Which cubic operators a lower bound can do without

Example 1: nitryl fluoride, in STO-3G

Nitryl fluoride (FNO₂, SMILES F[N+](=O)[O-], with its heavy atoms numbered from the left). Its nuclei are fixed at these points, in Å:
F 0 0 1.305
N 0 0 −0.239
O3 0 −1.077 −0.629
O4 0 1.077 −0.629
We keep 24 electrons in 16 localized RHF/STO-3G orbitals, and freeze 8 core electrons. Filled in Hartree–Fock: 1 = s(F), 2 = px(F), 3 = py(F), 4 = σ(F–N), 5 = σ(N–O3), 6 = πx(N–O3), 7 = σ(N–O4), 8 = πx(N–O4), 9 = s(O3), 10 = p(O3), 11 = s(O4), 12 = p(O4). Empty: 13 = σ*(F–N), 14 = σ*(N–O3), 15 = πx*(O3–N–O4), 16 = σ*(N–O4).

H is the Hamiltonian in these orbitals, defined by its integrals rounded to doubles, and E₀ is its lowest singlet energy, in this finite basis and not the continuum. Energies are in millihartree, measured from the Hartree–Fock energy, rounded to −299.20484 hartree. Hartree–Fock means the solution that our iterations reach, which need not be the lowest. Bounds are proved, rounding errors included, and other numbers are only computed. The bounds are rounded outwards, and the windows between them come from the printed numbers. A solve can stop short of its optimum, usually by under 0.1 millihartree, so two solves of the same program can differ slightly.

A lower bound L comes from a semidefinite program that writes H − L as a sum of squares, plus terms that vanish at this electron number and spin. The P, Q and G conditions supply the squares O†O in which O is a sum of terms a_p a_q (P), of terms a†_p a†_q (Q), or of terms a†_p a_q and a constant (G). The T2′ condition supplies (C + u)†(C + u) + (C + v)(C + v)†, whose three-body parts cancel. Here C is a sum of cubic terms a†_p a_q a_r, and u and v are sums of single annihilators. We use the doublet part of T2′, in which C has spin ½ and is a sum of terms E_pq a_r, where E_pq = a†_p↑ a_q↑ + a†_p↓ a_q↓. The dual program minimizes the energy over one- and two-electron density matrices that give the vanishing terms a zero mean and no allowed square a negative one. No real state need have these relaxed density matrices. A square's mean is a quadratic form in its coefficients, so each condition says that this form's matrix has no negative eigenvalue. To write it, we normal-order the terms with respect to Hartree–Fock, and count distinct products of spin-orbital operators as orthonormal.

An upper bound comes from a trial state, for which we try two or more choices of orbitals and starting point, suggested by a rough solve with T2′, and keep the most promising. Apart from the bound, we compute the state's second-order perturbation correction, from a random sample of its terms if there are too many to sum.

A selected-CI trial state of about 200,000 determinants in natural orbitals gives E₀ ≤ −257.5, and second-order perturbation theory would lower its energy by less than 0.01. P, Q and G give E₀ ≥ −297.3, so the window between the bounds is 39.8 wide.

The whole T2′ matrix has rows for 16³ = 4096 index triples pqr. It gives E₀ ≥ −260.4, a window of 2.9. We now shrink it. Each round tries removing each of several sets of triples, solves again, and keeps the removal that loses least per triple. Where two tries are the same up to symmetry, we may solve just one. We stop after 11 rounds, or sooner if we have lost 40% of the whole matrix's gain or have fewer than four candidates.

The sets are built from these groups of orbitals. A group's change in occupation is the sum of |occupation − Hartree–Fock occupation| over its orbitals.
group | orbitals | change in occupation in the trial state
filled(F) | 1–3 | 0.019
σ(F–N) | 4, 13 | 0.235
σ(N–O3) | 5, 14 | 0.051
πx(N–O3) | 6 | 0.072
σ(N–O4) | 7, 16 | 0.051
πx(N–O4) | 8 | 0.072
filled(O3) | 9, 10 | 0.046
filled(O4) | 11, 12 | 0.046
πx(O3–N–O4) | 15 | 0.158

Two measures of a set come from the present certificate, before any new solve. Its weight is its share of the squared coefficients of all the cubic terms. Its deletion cost is the mean that the squares would have at the relaxed density matrices, where they now vanish, if we just deleted those terms.

We consider the sets of triples with at least k indices in a union of up to k groups, for k = 1, 2 or 3. A round's candidates are those that hold between 5% and 60% of the remaining triples, counting as one any that would remove the same triples. We measure them all, or a random 50 if there are more. If there are more than eight, we try the five with the lowest ratio of deletion cost to (triples removed)^1.5, and three others at random.

Round 1, with 4096 triples. We try 8 of the 78 candidates.
set | triples | weight | deletion cost
(a) at least one index in filled(F) | 1899 | 35% | 10.6
(b) at least one index in filled(O3) | 1352 | 22% | 34.3
(c) at least one index in filled(O4) | 1352 | 22% | 34.2
(d) at least two indices in filled(F) ∪ πx(N–O3) | 640 | 30% | 13.2
(e) at least two indices in filled(F) ∪ filled(O3) | 950 | 38% | 15.1
(f) at least two indices in filled(F) ∪ filled(O4) | 950 | 38% | 15.0
(g) all three indices in filled(F) ∪ σ(F–N) ∪ σ(N–O3) | 343 | 32% | 47.4
(h) all three indices in σ(F–N) ∪ σ(N–O3) ∪ σ(N–O4) | 216 | 11% | 55.2
Losses (here and below, from the unrounded bounds), smallest first: (d) 2.7, (e) 3.6, (f) 3.6, (a) 4.8, (g) 6.1, (h) 11.3, (b) 16.1, (c) 16.1.
We remove (a), which leaves E₀ ≥ −265.2, a window of 7.7.

Round 2, with 2197 triples. We try 8 of the 81 candidates.
set | triples | weight | deletion cost
(a) at least one index in σ(N–O3) | 866 | 25% | 41.5
(b) at least one index in σ(N–O4) | 866 | 25% | 41.5
(c) at least two indices in filled(O3) | 140 | 17% | 11.1
(d) at least one index in filled(O4) | 866 | 24% | 26.4
(e) at least two indices in σ(N–O3) ∪ filled(O4) | 496 | 31% | 30.3
(f) at least two indices in filled(O3) ∪ filled(O4) | 496 | 34% | 22.5
(g) all three indices in σ(N–O3) ∪ σ(N–O4) ∪ πx(O3–N–O4) | 125 | 8.6% | 23.6
(h) all three indices in σ(N–O4) ∪ πx(N–O4) ∪ filled(O4) | 125 | 11% | 17.6
Losses, smallest first: (c) 3.0, (h) 5.4, (f) 6.9, (g) 8.4, (e) 13.0, (d) 14.9, (a) 23.7, (b) 23.7.
We remove (f), which leaves E₀ ≥ −272.1, a window of 14.6.

Round 3, with 1701 triples. We try 8 of the 54 candidates.
set | triples | weight | deletion cost
(a) at least one index in σ(F–N) | 770 | 38% | 36.2
(b) at least one index in σ(N–O3) | 770 | 39% | 33.4
(c) at least one index in σ(N–O4) | 770 | 39% | 33.4
(d) at least one index in filled(O3) | 486 | 21% | 16.3
(e) at least one index in filled(O4) | 486 | 21% | 16.3
(f) at least two indices in σ(N–O3) ∪ πx(N–O4) | 297 | 25% | 17.1
(g) at least two indices in πx(N–O3) ∪ πx(N–O4) | 140 | 14% | 9.2
(h) all three indices in σ(F–N) ∪ σ(N–O3) ∪ filled(O4) | 160 | 17% | 17.7
Losses, smallest first: (g) 4.4, (h) 7.1, (f) 9.7, (d) 10.6, (e) 10.6, (a) 18.3, (b) 19.9, (c) 19.9.
We remove (d), which leaves E₀ ≥ −282.7, a window of 25.2.

Of the 36.9 that the whole matrix gains over P, Q and G, 30% of the triples keep 40%.

Example 2: NO⁻ at 2.40 Å (singlet), in cc-pVDZ

The definitions and methods carry over from above, with every symbol now referring to this example.

NO⁻, with its nuclei 2.40 Å apart along z. We keep 12 electrons in 26 localized RHF/cc-pVDZ orbitals, and freeze 4 core electrons. Filled in Hartree–Fock: 1 = s(N), 2 = px(N), 3 = σ(N–O), 4 = s(O), 5 = py(O), 6 = px(O). Empty: 7 = py(N), 8 = σ*(N–O). Outer (empty, and beyond the valence shells): 9–17 = s, px, py, pz, dxy, dyz, dz², dxz, dx²−y² on N; 18–26 = s, px, py, pz, dxy, dyz, dz², dxz, dx²−y² on O.

Energies are in millihartree, measured from the Hartree–Fock energy, rounded to −128.91369 hartree.

A selected-CI trial state of about 1 million determinants in localized orbitals gives E₀ ≤ −428.6, and second-order perturbation theory would lower its energy by 0.80. P, Q and G give E₀ ≥ −578.2, so the window between the bounds is 149.6 wide.

The whole T2′ matrix has rows for 26³ = 17576 index triples pqr. It gives E₀ ≥ −465.9, a window of 37.3. We now shrink it.

The sets are built from these groups of orbitals.
group | orbitals | change in occupation in the trial state
filled(N) | 1, 2 | 1.105
σ(N–O) | 3, 8 | 1.314
filled(O) | 4–6 | 1.006
py(N) | 7 | 1.911
outer(N) | 9–17 | 0.097
outer(O) | 18–26 | 0.065

We consider the sets of triples with at least k indices in a union of up to k groups, for k = 1, 2 or 3.

Round 1, with 17576 triples. We try 8 of the 43 candidates.
set | triples | weight | deletion cost
(a) at least one index in σ(N–O) | 3752 | 35% | 318
(b) at least two indices in outer(N) | 4860 | 23% | 21.6
(c) at least two indices in outer(O) | 4860 | 50% | 35.1
(d) at least two indices in filled(N) ∪ σ(N–O) | 1120 | 9.2% | 435
(e) all three indices in filled(N) ∪ outer(O) | 1331 | 10% | 31.1
(f) all three indices in outer(N) ∪ outer(O) | 5832 | 13% | 10.4
(g) all three indices in filled(N) ∪ outer(N) ∪ outer(O) | 8000 | 23% | 60.0
(h) all three indices in py(N) ∪ outer(N) ∪ outer(O) | 6859 | 20% | 53.9
Losses (here and below, from the unrounded bounds), smallest first: (f) 1.5, (e) 4.4, (b) 6.8, (c) 9.4, (h) 14.9, (g) 30.9, (d) 53.3, (a) 75.9.
We remove (f), which leaves E₀ ≥ −467.3, a window of 38.7.

Round 2, with 11744 triples. We try 8 of the 43 candidates.
set | triples | weight | deletion cost
(a) at least two indices in filled(O) | 648 | 15% | 184
(b) at least two indices in outer(N) | 1944 | 20% | 15.7
(c) at least two indices in outer(O) | 1944 | 51% | 27.0
(d) at least two indices in py(N) ∪ outer(O) | 2884 | 53% | 130
(e) all three indices in filled(N) ∪ outer(N) ∪ outer(O) | 2168 | 11% | 37.1
(f) all three indices in filled(O) ∪ py(N) ∪ outer(N) | 1468 | 13% | 98.7
(g) all three indices in filled(O) ∪ outer(N) ∪ outer(O) | 3429 | 35% | 82.6
(h) all three indices in py(N) ∪ outer(N) ∪ outer(O) | 1027 | 7.9% | 14.8
Losses, smallest first: (b) 6.8, (c) 8.9, (h) 13.4, (d) 24.2, (f) 25.2, (e) 29.5, (a) 30.3, (g) 43.5.
We remove (b), which leaves E₀ ≥ −474.1, a window of 45.5.

Round 3, with 9800 triples. We try 8 of the 39 candidates.
set | triples | weight | deletion cost
(a) at least one index in filled(N) | 3266 | 17% | 82.0
(b) at least one index in outer(N) | 5616 | 4.0% | 60.4
(c) at least two indices in filled(N) ∪ outer(O) | 3860 | 70% | 90.4
(d) at least two indices in py(N) ∪ outer(O) | 2884 | 68% | 74.1
(e) at least two indices in outer(N) ∪ outer(O) | 5832 | 69% | 44.7
(f) all three indices in filled(N) ∪ filled(O) ∪ outer(O) | 2015 | 47% | 142
(g) all three indices in filled(N) ∪ outer(N) ∪ outer(O) | 1682 | 10% | 37.9
(h) all three indices in filled(O) ∪ outer(N) ∪ outer(O) | 2700 | 35% | 90.8
Losses, smallest first: (e) 15.9, (g) 29.2, (d) 32.2, (h) 43.8, (c) 50.8, (b) 52.2, (f) 52.8, (a) 53.2.
We remove (e), which leaves E₀ ≥ −490.0, a window of 61.4.

Round 4, with 3968 triples. We try 8 of the 42 candidates.
set | triples | weight | deletion cost
(a) at least one index in filled(N) | 1808 | 36% | 91.4
(b) at least one index in σ(N–O) | 1808 | 49% | 107
(c) at least one index in outer(N) | 1728 | 24% | 57.6
(d) at least one index in outer(O) | 1728 | 25% | 82.6
(e) at least two indices in filled(N) ∪ outer(N) | 944 | 27% | 76.1
(f) at least two indices in filled(O) ∪ outer(N) | 1458 | 34% | 90.0
(g) at least two indices in py(N) ∪ outer(N) | 454 | 15% | 73.8
(h) all three indices in filled(N) ∪ σ(N–O) ∪ filled(O) | 343 | 40% | 72.1
Losses, smallest first: (g) 34.6, (f) 42.9, (d) 44.8, (e) 44.8, (c) 47.1, (a) 50.0, (h) 50.9, (b) 76.6.
We remove (d), which leaves E₀ ≥ −534.8, a window of 106.2.

Of the 112.3 that the whole matrix gains over P, Q and G, 67% of the triples keep 99%, 56% of the triples keep 93% and 13% of the triples keep 39%.

Example 3: nitroxyl with its O–N–H angle at 75°, in 6-31G

The definitions and methods carry over from above, with every symbol now referring to this example.

Nitroxyl (HNO, SMILES N=O), with its O–N–H angle set to 75°. Its nuclei are fixed at these points, in Å:
N −0.112 0.611 0
O −0.019 −0.587 0
H 0.932 0.416 0
We keep 12 electrons in 18 localized RHF/6-31G orbitals, and freeze 4 core electrons. Filled in Hartree–Fock: 1 = sp(N), 2 = σ(N–O), 3 = πz(N–O), 4 = σ(N–H), 5 = sp(O), 6 = p(O). Empty: 7 = σ*(N–O), 8 = πz*(N–O), 9 = σ*(N–H). Outer (empty, and beyond the valence shells): 10–13 = s, px, py, pz on N; 14–17 = s, px, py, pz on O; 18 = s on H.

Energies are in millihartree, measured from the Hartree–Fock energy, rounded to −129.63142 hartree.

A selected-CI trial state of about 1 million determinants in localized orbitals gives E₀ ≤ −258.8, and second-order perturbation theory would lower its energy by 0.15. P, Q and G give E₀ ≥ −320.3, so the window between the bounds is 61.5 wide.

The whole T2′ matrix has rows for 18³ = 5832 index triples pqr. It gives E₀ ≥ −261.1, a window of 2.3. We now shrink it.

The sets are built from these groups of orbitals.
group | orbitals | change in occupation in the trial state
sp(N) | 1 | 0.031
σ(N–O) | 2, 7 | 0.066
πz(N–O) | 3, 8 | 0.211
σ(N–H) | 4, 9 | 0.078
filled(O) | 5, 6 | 0.041
outer(heavy atoms) | 10–17 | 0.062
outer(H) | 18 | 0.002

We consider the sets of triples with at least k indices in a union of up to k groups, for k = 1, 2 or 3.

Round 1, with 5832 triples. We try 8 of the 49 candidates.
set | triples | weight | deletion cost
(a) all three indices in outer(heavy atoms) | 512 | 2.3% | 0.31
(b) at least two indices in outer(heavy atoms) | 2432 | 42% | 19.3
(c) at least one index in outer(H) | 919 | 9.0% | 3.4
(d) at least two indices in σ(N–H) ∪ outer(heavy atoms) | 3400 | 56% | 56.9
(e) all three indices in outer(heavy atoms) ∪ outer(H) | 729 | 3.0% | 0.38
(f) at least two indices in outer(heavy atoms) ∪ outer(H) | 2916 | 48% | 20.6
(g) all three indices in sp(N) ∪ filled(O) ∪ outer(heavy atoms) | 1331 | 25% | 32.6
(h) all three indices in filled(O) ∪ outer(heavy atoms) ∪ outer(H) | 1331 | 16% | 23.9
Losses (here and below, from the unrounded bounds), smallest first: (a) 0.15, (e) 0.17, (c) 3.6, (h) 7.6, (b) 9.8, (f) 11.0, (g) 11.8, (d) 28.4.
We remove (e), which leaves E₀ ≥ −261.2, a window of 2.4.

Round 2, with 5103 triples. We try 8 of the 46 candidates.
set | triples | weight | deletion cost
(a) at least two indices in outer(heavy atoms) | 1728 | 42% | 18.8
(b) at least one index in outer(H) | 702 | 8.1% | 3.0
(c) at least two indices in sp(N) ∪ outer(heavy atoms) | 2212 | 50% | 36.4
(d) at least two indices in σ(N–O) ∪ outer(heavy atoms) | 2696 | 52% | 62.3
(e) at least two indices in σ(N–H) ∪ filled(O) | 736 | 23% | 54.2
(f) at least two indices in filled(O) ∪ outer(heavy atoms) | 2696 | 57% | 55.7
(g) at least two indices in outer(heavy atoms) ∪ outer(H) | 2187 | 48% | 20.0
(h) all three indices in σ(N–O) ∪ filled(O) ∪ outer(heavy atoms) | 1216 | 27% | 51.7
Losses, smallest first: (b) 3.7, (a) 9.6, (g) 10.8, (h) 19.0, (e) 20.4, (c) 20.7, (f) 28.9, (d) 34.7.
We remove (g), which leaves E₀ ≥ −272.0, a window of 13.2.

Round 3, with 2916 triples. We try 8 of the 43 candidates.
set | triples | weight | deletion cost
(a) at least one index in σ(N–O) | 1250 | 40% | 54.6
(b) at least one index in σ(N–H) | 1250 | 35% | 40.6
(c) at least one index in filled(O) | 1250 | 36% | 55.2
(d) at least one index in outer(H) | 243 | 3.8% | 2.8
(e) at least two indices in σ(N–O) ∪ πz(N–O) | 736 | 33% | 63.5
(f) at least two indices in σ(N–H) ∪ outer(heavy atoms) | 872 | 28% | 32.1
(g) all three indices in σ(N–O) ∪ πz(N–O) ∪ filled(O) | 216 | 19% | 45.6
(h) all three indices in πz(N–O) ∪ σ(N–H) ∪ outer(heavy atoms) | 448 | 22% | 38.6
Losses, smallest first: (d) 3.4, (h) 16.7, (f) 18.6, (g) 19.1, (c) 29.2, (b) 29.3, (e) 32.8, (a) 36.6.
We remove (d), which leaves E₀ ≥ −275.4, a window of 16.6.

Round 4, with 2673 triples. We try 8 of the 38 candidates.
set | triples | weight | deletion cost
(a) at least one index in σ(N–O) | 1154 | 39% | 53.3
(b) at least one index in πz(N–O) | 1154 | 36% | 63.2
(c) at least one index in σ(N–H) | 1154 | 36% | 34.4
(d) at least one index in filled(O) | 1154 | 37% | 54.3
(e) at least two indices in σ(N–O) ∪ filled(O) | 688 | 35% | 50.2
(f) at least two indices in σ(N–O) ∪ outer(heavy atoms) | 860 | 30% | 33.9
(g) at least two indices in σ(N–H) ∪ outer(heavy atoms) | 860 | 30% | 27.0
(h) all three indices in sp(N) ∪ σ(N–O) ∪ outer(heavy atoms) | 243 | 15% | 22.0
Losses, smallest first: (h) 12.1, (g) 17.0, (f) 24.0, (e) 25.5, (c) 26.8, (d) 28.0, (b) 30.3, (a) 34.6.
We remove (g), which leaves E₀ ≥ −292.4, a window of 33.6.

Of the 59.2 that the whole matrix gains over P, Q and G, 88% of the triples keep 100% and 31% of the triples keep 47%.

Example 4: nitroxyl with its O–N–H angle at 115°, in 6-31G

The definitions and methods carry over from above, with every symbol now referring to this example.

Nitroxyl (HNO, SMILES N=O), with its O–N–H angle set to 115°. Its nuclei are fixed at these points, in Å:
N 0.096 0.568 0
O −0.227 −0.589 0
H 1.143 0.741 0
We keep 12 electrons in 18 localized RHF/6-31G orbitals, and freeze 4 core electrons. Filled in Hartree–Fock: 1 = sp(N), 2 = σ(N–O), 3 = πz(N–O), 4 = σ(N–H), 5 = sp(O), 6 = p(O). Empty: 7 = σ*(N–O), 8 = πz*(N–O), 9 = σ*(N–H). Outer (empty, and beyond the valence shells): 10–13 = s, px, py, pz on N; 14–17 = s, px, py, pz on O; 18 = s on H.

Energies are in millihartree, measured from the Hartree–Fock energy, rounded to −129.71170 hartree.

A selected-CI trial state of about 500,000 determinants in localized orbitals gives E₀ ≤ −257.1, and second-order perturbation theory would lower its energy by 0.37. P, Q and G give E₀ ≥ −318.0, so the window between the bounds is 60.9 wide.

The whole T2′ matrix has rows for 18³ = 5832 index triples pqr. It gives E₀ ≥ −259.5, a window of 2.4. We now shrink it.

We sort the orbitals into classes: c = 3, 8 (most correlated, with an occupation in the trial state more than 0.1 from Hartree–Fock's); f = 1, 2, 4–6 (other filled); e = 7, 9 (other empty valence); o = 10–18 (outer). A pattern such as o†co stands for the terms a†_p a_q a_r with p in o, one of q and r in c and the other in o, and ∗ is any orbital.

We consider the patterns with at most one ∗.

Round 1, with 5832 triples. We try 8 of the 25 candidates.
set | triples | weight | deletion cost
f†fo | 450 | 1.8% | 0.80
f†f∗ | 775 | 22% | 10.5
f†o∗ | 1215 | 2.6% | 20.6
o†fo | 810 | 24% | 5.0
o†eo | 324 | 7.1% | 0.84
o†oo | 729 | 2.9% | 0.33
o†o∗ | 2187 | 48% | 8.6
∗†fo | 1620 | 32% | 8.6
Losses (here and below, from the unrounded bounds), smallest first: o†oo 0.18, f†fo 0.33, o†eo 0.34, o†fo 1.4, ∗†fo 3.7, f†o∗ 4.2, o†o∗ 4.4, f†f∗ 8.3.
We remove o†oo, which leaves E₀ ≥ −259.7, a window of 2.6.

Round 2, with 5103 triples. We try 8 of the 24 candidates.
set | triples | weight | deletion cost
f†c∗ | 340 | 8.4% | 18.0
f†fo | 450 | 1.3% | 0.37
e†o∗ | 486 | 5.5% | 1.5
o†co | 324 | 14% | 1.9
o†eo | 324 | 7.0% | 0.57
o†e∗ | 612 | 11% | 2.2
∗†fo | 1620 | 34% | 8.3
∗†oo | 729 | 0.6% | 7.5
Losses, smallest first: f†fo 0.34, o†eo 0.34, e†o∗ 0.58, o†co 1.3, ∗†oo 1.3, o†e∗ 1.8, ∗†fo 4.3, f†c∗ 4.8.
We remove f†fo, which leaves E₀ ≥ −260.0, a window of 2.9.

Round 3, with 4653 triples. We try 8 of the 23 candidates.
set | triples | weight | deletion cost
f†e∗ | 340 | 4.7% | 31.4
f†oo | 405 | 0.2% | 5.1
e†o∗ | 486 | 4.8% | 1.1
o†f∗ | 1395 | 38% | 56.9
o†eo | 324 | 5.4% | 0.56
o†e∗ | 612 | 9.1% | 2.3
o†o∗ | 1458 | 53% | 11.1
∗†fo | 1170 | 39% | 9.3
Losses, smallest first: o†eo 0.37, e†o∗ 0.64, f†oo 1.3, o†e∗ 2.1, ∗†fo 4.0, f†e∗ 5.7, o†o∗ 6.1, o†f∗ 14.3.
We remove o†eo, which leaves E₀ ≥ −260.4, a window of 3.3.

Round 4, with 4329 triples. We try 8 of the 23 candidates.
set | triples | weight | deletion cost
e†o∗ | 486 | 5.7% | 1.5
o†fo | 810 | 39% | 8.3
o†f∗ | 1395 | 43% | 58.3
o†e∗ | 288 | 3.5% | 1.5
o†o∗ | 1134 | 52% | 11.2
∗†ff | 450 | 14% | 73.1
∗†fo | 1170 | 44% | 10.5
∗†oo | 729 | 0.4% | 6.2
Losses, smallest first: e†o∗ 0.91, ∗†oo 1.5, o†e∗ 1.7, o†fo 3.6, ∗†fo 4.8, o†o∗ 5.7, ∗†ff 12.0, o†f∗ 15.5.
We remove e†o∗, which leaves E₀ ≥ −261.3, a window of 4.2.

Round 5, with 3843 triples. We try 8 of the 21 candidates.
set | triples | weight | deletion cost
c†f∗ | 310 | 4.4% | 18.1
c†o∗ | 486 | 1.5% | 3.7
o†co | 324 | 13% | 2.1
o†fo | 810 | 43% | 8.8
o†e∗ | 288 | 5.0% | 2.1
o†o∗ | 1134 | 57% | 11.8
∗†fo | 990 | 44% | 9.1
∗†eo | 252 | 0.4% | 7.3
Losses, smallest first: o†co 1.5, c†o∗ 2.5, o†e∗ 2.6, ∗†eo 3.0, o†fo 4.3, ∗†fo 4.5, o†o∗ 6.2, c†f∗ 7.8.
We remove ∗†fo, which leaves E₀ ≥ −265.8, a window of 8.7.

Round 6, with 2853 triples. We try 8 of the 23 candidates.
set | triples | weight | deletion cost
f†co | 180 | 0.4% | 3.9
f†e∗ | 340 | 5.5% | 25.3
o†co | 324 | 35% | 4.6
o†ff | 225 | 1.4% | 27.8
o†fe | 180 | 2.5% | 1.0
o†e∗ | 288 | 6.8% | 2.0
∗†co | 576 | 37% | 10.3
∗†oo | 567 | 0.6% | 9.8
Losses, smallest first: o†fe 2.0, o†co 2.6, f†co 2.9, o†e∗ 2.9, ∗†oo 5.1, ∗†co 7.4, f†e∗ 8.5, o†ff 9.6.
We remove o†co, which leaves E₀ ≥ −268.5, a window of 11.4.

Round 7, with 2529 triples. We try 8 of the 26 candidates.
set | triples | weight | deletion cost
c†c∗ | 136 | 16% | 37.4
f†o∗ | 765 | 2.5% | 18.2
o†fe | 180 | 5.7% | 1.0
o†e∗ | 288 | 13% | 1.7
∗†cf | 360 | 19% | 29.7
∗†ce | 144 | 8.6% | 11.7
∗†fe | 360 | 24% | 5.0
∗†oo | 567 | 1.6% | 10.8
Losses, smallest first: o†fe 1.9, o†e∗ 2.7, ∗†fe 6.2, ∗†ce 6.5, ∗†oo 8.1, f†o∗ 11.0, ∗†cf 16.1, c†c∗ 18.3.
We remove o†e∗, which leaves E₀ ≥ −271.2, a window of 14.1.

Round 8, with 2241 triples. We try 8 of the 24 candidates.
set | triples | weight | deletion cost
c†oo | 162 | 0.7% | 2.1
c†o∗ | 306 | 5.3% | 5.3
f†f∗ | 325 | 42% | 6.3
f†o∗ | 765 | 3.1% | 19.2
o†cf | 180 | 3.9% | 9.9
∗†ff | 450 | 30% | 47.9
∗†eo | 252 | 1.7% | 8.2
∗†oo | 567 | 2.1% | 11.4
Losses, smallest first: c†oo 2.2, c†o∗ 5.4, ∗†eo 6.4, o†cf 6.6, ∗†oo 8.5, f†f∗ 10.6, f†o∗ 12.2, ∗†ff 15.6.
We remove c†oo, which leaves E₀ ≥ −273.4, a window of 16.3.

Round 9, with 2079 triples. We try 8 of the 22 candidates.
set | triples | weight | deletion cost
f†co | 180 | 0.7% | 2.6
f†f∗ | 325 | 43% | 6.8
f†oo | 405 | 1.1% | 8.2
f†o∗ | 765 | 2.7% | 17.2
o†c∗ | 216 | 6.8% | 14.5
∗†co | 252 | 4.9% | 4.4
∗†fe | 180 | 21% | 3.7
∗†eo | 252 | 1.5% | 7.4
Losses, smallest first: f†co 2.5, ∗†fe 4.1, ∗†co 4.5, ∗†eo 5.8, f†oo 6.3, o†c∗ 9.1, f†f∗ 11.0, f†o∗ 11.1.
We remove f†co, which leaves E₀ ≥ −275.9, a window of 18.8.

Round 10, with 1899 triples. We try 8 of the 22 candidates.
set | triples | weight | deletion cost
c†f∗ | 130 | 9.3% | 15.0
c†o∗ | 144 | 5.0% | 2.9
f†f∗ | 325 | 46% | 7.9
f†oo | 405 | 0.9% | 6.8
f†o∗ | 585 | 1.7% | 12.7
e†f∗ | 130 | 14% | 27.1
o†ff | 225 | 3.3% | 24.4
∗†fe | 180 | 20% | 3.9
Losses, smallest first: c†o∗ 3.1, ∗†fe 4.2, f†oo 5.5, f†o∗ 8.7, c†f∗ 9.1, o†ff 10.6, e†f∗ 10.9, f†f∗ 11.5.
We remove f†oo, which leaves E₀ ≥ −281.4, a window of 24.3.

Round 11, with 1494 triples. We try 8 of the 20 candidates.
set | triples | weight | deletion cost
c†o∗ | 144 | 6.9% | 3.1
f†c∗ | 160 | 12% | 5.9
f†fe | 100 | 8.6% | 2.1
f†f∗ | 325 | 47% | 10.7
f†eo | 180 | 0.5% | 4.3
f†e∗ | 340 | 10% | 15.2
∗†fe | 180 | 18% | 4.3
∗†eo | 252 | 0.9% | 5.3
Losses, smallest first: f†fe 1.9, c†o∗ 2.8, f†eo 3.2, f†c∗ 3.3, ∗†eo 3.6, ∗†fe 4.0, f†e∗ 6.7, f†f∗ 11.5.
We remove ∗†eo, which leaves E₀ ≥ −285.0, a window of 27.9.

Of the 58.5 that the whole matrix gains over P, Q and G, 74% of the triples keep 98%, 49% of the triples keep 89% and 21% of the triples keep 56%.